Stability against breakup of a negative biexciton with hole mass 1.25 and electron mass 1 in a plane

Five point charges move in a continuous plane, with H = Σ pᵢ²/2mᵢ + Σᵢ<ⱼ qᵢqⱼ/rᵢⱼ and ħ = 1. Particles 1 to 5 have charges +1, +1, −1, −1, −1 and masses 1.25, 1.25, 1, 1, 1. E is the bottom of the spectrum, at zero total momentum. No exclusion principle is imposed, as if identical particles were bosons or all had different internal states. Labels such as 13 name groups of particles. Is there a bound state, and by how much?

All bounds are rounded outwards (lower ones down, upper ones up). Percentages come from the printed numbers and, except the first trial function's, are rounded down.

By the HVZ theorem the continuum starts at the lowest breakup into two fragments. A trial energy proves binding only against lower bounds on those. A fragment with no attraction counts as 0, and a pair with attraction −g/r and ν = 1/mᵢ + 1/mⱼ has −2g²/ν. Triples are bounded below by a verified local energy (Barta) or by their pairs, and quadruples by a splitting into triples. Upper bounds come from Gaussians or from their own breakups. Rounded outwards:
13, 14, 15, 23, 24, 25: g = 1, ν = 1.8, energy [−1.11112, −1.11111]
123, 124, 125: [−1.26116, −1.25094], at least 12% below its pair 13
134, 135, 145, 234, 235, 245: [−1.25356, −1.24265], at least 11% below its pair 13
1234, 1235, 1245: [−2.85263, −2.43815]
1345, 2345: [−1.67126, −1.24265]

The breakups, up to symmetry, are:
fragments | their charges | energy
1234 + 5 | 0, −1 | [−2.85263, −2.43815]
134 + 25 | −1, 0 | [−2.36468, −2.35376]
123 + 45 | +1, −2 | [−1.26116, −1.25094]
1345 + 2 | −2, +1 | [−1.67126, −1.24265]
345 + 12 | −3, +2 | 0
The lowest is 1234 + 5.

A first trial function is exp(−Σ aᵢⱼrᵢⱼ²), with a₁₃ = a₁₄ = a₁₅ = a₂₃ = a₂₄ = a₂₅ = 0.13 and the rest zero. Its kinetic energy is Σaν ≈ (6 × 0.13 × 1.8) ≈ 1.404. Each ⟨1/r⟩ is √(2π/Ω), where Ω is the pair's resistance in a network of conductances aᵢⱼ: Ω₁₂ = 5.128, Ω₁₃ = Ω₁₄ = Ω₁₅ = Ω₂₃ = Ω₂₄ = Ω₂₅ = 5.128, Ω₃₄ = Ω₃₅ = Ω₄₅ = 7.692. The potential energy is 1.107 − 6 × 1.107 + 3 × 0.9038 ≈ −2.824. The total, about −1.420, is 50% short of −2.85263.

Sums of such Gaussians, symmetrized and with every aᵢⱼ locally optimized as a random search adds terms, under a growing cap on their widths, give in ball arithmetic the upper bounds U. Margins are relative, and rounded down.
Gaussians | U | margin below −2.85263 | below −2.43815 (no proof) | seconds
1 | −2.235 | −21.7% | −8.34% | 0.06
4 | −2.624 | −8.02% | 7.62% | 0.2
12 | −2.722 | −4.58% | 11.6% | 1.3
35 | −2.74317 | −3.84% | 12.5% | 4.0
100 | −2.74641 | −3.73% | 12.6% | 14
300 | −2.74678 | −3.72% | 12.6% | 90

The best U is 0.31 below the fragments' own upper bound, but two upper bounds prove nothing. Binding stays unproved until 1234 + 5 can be shown to lie above −2.74678. A separate splitting of H into triples gives E ≥ −4.0979, so the binding energy is at most 1.66.

In the last trial state (⟨1/r⟩ is rounded so as to raise the energy, and ⟨r⟩ is uncertified):
pairs | qᵢqⱼ | ⟨1/r⟩ | ⟨r⟩ | ⟨r⟩ of the pair alone
12 | +1 | 1.0103 | 1.51 | –
13, 14, 15, 23, 24, 25 | −1 | 1.4906 | 1.41 | 0.900
34, 35, 45 | +1 | 0.81343 | 1.90 | –